Stretching zero-point energy of the ethylperoxy radical

Consider the 8 bonds of the ethylperoxy radical (SMILES CCO[O]), with the dihedral O–O–C–C near 180°, leaving out all other motion: 1 is C–C (1.513 Å, a = 1.75 Å⁻¹); 2 is C–O (1.452 Å, a = 2.16 Å⁻¹); 3 is O–O (1.307 Å, a = 2.27 Å⁻¹); 4 and 5 are C–H (1.101 Å, a = 1.93 Å⁻¹); 6 is C–H (1.101 Å, a = 1.92 Å⁻¹); 7 and 8 are C–H (1.102 Å, a = 1.95 Å⁻¹). With Δrᵢ a bond's extension and aᵢ its Morse parameter, let xᵢ = aᵢΔrᵢ ∈ ℝ, pᵢ = −i∂/∂xᵢ and yᵢ = 1 − exp(−xᵢ). Wilson's kinetic matrix and B3LYP/def2-SVP force constants, rounded and without couplings under 0.4%, give symmetric matrices g and f. In cm⁻¹, H = p·gp + y·fy, with

p·gp = 8.6p₁² + 11.5p₂² + 10.9p₃² + 67.5(p₄² + p₅²) + 66.8p₆² + 68.9(p₇² + p₈²) − 3.3(p₁p₂ + p₄p₅ + p₄p₆ + p₅p₆) − 3.4(p₁p₄ + p₁p₅ + p₇p₈) − 3.2p₁p₆ − 3.7(p₁p₇ + p₁p₈) − 3.9p₂p₃ − 3.5(p₂p₇ + p₂p₈),
y·fy = 39000y₁² + 22300y₂² + 35700y₃² + 36000(y₄² + y₅²) + 36400y₆² + 34800(y₇² + y₈²) + 3600y₁y₂ + 310y₁y₃ + 990(y₁y₄ + y₁y₅ + y₁y₇ + y₁y₈) + 620y₁y₆ + 6000y₂y₃ + 1700(y₂y₇ + y₂y₈) + 300y₄y₅ + 470y₇y₈.

Bound its lowest eigenvalue E. All claims are about this model, not about experiment.

Bounds, including any figure marked "at least", are rounded outwards (lower ones down, upper ones up); within lower bounds, ε and d·η/2 are rounded up, and the bonds' energies down. The percentages below come from the printed numbers.

Uncoupled, each bond would be a Morse oscillator with energy √(gᵢᵢfᵢᵢ) − gᵢᵢ/4, in all 576.987 + 503.534 + 621.078 + 2·1541.971 + 1542.633 + 2·1531.232 = 9390.638. Since |2gᵢⱼpᵢpⱼ| ≤ ε(gᵢᵢpᵢ² + gⱼⱼpⱼ²) for ε = |gᵢⱼ|/√(gᵢᵢgⱼⱼ), and likewise for f, paying for the cross terms leaves the shares (0.473, 0.533, 0.825, 0.879, 0.879, 0.883, 0.836, 0.836) of the gᵢᵢ and (0.868, 0.769, 0.888, 0.981, 0.981, 0.991, 0.948, 0.948) of the fᵢᵢ. So E ≥ 370.06 + 322.67 + 531.67 + 2·1432.71 + 1443.92 + 2·1364.09 = 8261.92, and with one quantum in bond 2 the next level is at least 8898.09.

Completing a square with any vector field F(x) gives p·gp ≥ div F − F·g⁻¹F. Take F = N(y − η) for a matrix N with diagonal d, so that div F = Σdᵢ(1 − yᵢ), and put η = f⁻¹d/2. What remains is a quadratic form, and

E ≥ tr N − d·η/2 whenever f − Nᵀg⁻¹N ⪰ 0.

For N = diag(394, 406.5, 584.8, 1483, 1483, 1480.8, 1465.7, 1465.7) that matrix has the pivots 19800, 6760, 3130, 3050, 2730, 1930, 2070, 6.30, and E ≥ 8763.5 − 79.95. The choice N = √(gf) makes the matrix vanish. Its trace is half the sum of the harmonic frequencies 959.8, 1157.5, 1242.7, 3045.4, 3066.9, 3124.3, 3149.0, 3158.7, which before their rounding is at least 9452.12. It has d = (569.89, 493.67, 618.83, 1558.14, 1558.14, 1558.75, 1547.35, 1547.35) and η = (0.00564, 0.00788, 0.00798, 0.0215, 0.0215, 0.0214, 0.0218, 0.0218), whose unrounded values give d·η/2 ≤ 89.89.

From above, take the product of exp(−bᵢ(1 − mᵢ)xᵢ + bᵢyᵢ), with b = (67.34, 44.04, 57.23, 23.09, 23.09, 23.34, 22.47, 22.47) and means ⟨y⟩ = m = (0.00575, 0.00815, 0.00803, 0.0215, 0.0215, 0.0214, 0.0218, 0.0218). Its energy is 4650.83 (kinetic) + 4652.08 (variances) + 90.21 (m·fm). Ritz's method multiplies it by polynomials in y. Each distance below is to the best opposite bound, 9362.23 or 9362.37, relative to the anharmonic correction 89.89.

method | bound | distance | time
N diagonal | ≥ 8683.55 | 755% | 30 ms
N on bonds that meet (34 entries) | ≥ 9356.7 | 6.3% | 70 ms
N full (64 entries) | ≥ 9362.23 | 0.16% | 40 ms
degree 0 (1 function) | ≤ 9393.2 | 34% | 50 ms
degree 2 (45 functions) | ≤ 9363.4 | 1.3% | 60 ms
degree 4 (495 functions) | ≤ 9362.40 | 0.19% | 90 ms
degree 6 (3003 functions) | ≤ 9362.37 | 0.16% | 300 ms

Temple's inequality cannot start, since 8898.09 is 464 below the trial energy. So 9362.23 ≤ E ≤ 9362.37 for the ethylperoxy radical, and the uncoupled value is too high by at least 28.

Forcing some entries of N to zero, and maximizing its trace again, shows what the 5 kinds of pair with the largest |NᵢⱼNⱼᵢ| are worth; the loss is the fall in the lower bound. Couplings are relative to the geometric mean of the diagonal, and the correlation of the y's is the Ritz state's.

pairs | bonds | in g | in f | correlation | loss
(1,2) | C–C, C–O | −0.166 | 0.061 | −0.116 | 58
(1,7) (1,8) | C–C, C–H | −0.076 | 0.013 | −0.039 | 84
(1,6) | C–C, C–H | −0.067 | 0.008 | −0.034 | 50
(1,4) (1,5) | C–C, C–H | −0.071 | 0.013 | −0.038 | 73
(4,6) (5,6) | C–H, C–H | −0.025 | 0 | −0.012 | 54

For other masses, recalculate the full N, and the Ritz value at degree 6 with b and m adapted to the new g. A deuteron on bond 4 makes g₄₄ = 36.37 and 8954.16 ≤ E ≤ 8954.30. A deuteron on bond 6 makes g₆₆ = 35.99 and 8954.08 ≤ E ≤ 8954.22. A deuteron on bond 7 makes g₇₇ = 37.12 and 8955.98 ≤ E ≤ 8956.12. These brackets do not decide which site is lowest.

Gaps and ratios use the printed bounds unless stated. Intermediate decimals and uncertified values are each rounded from full precision. The final lower bound is that of the full N, kept to eight decimals.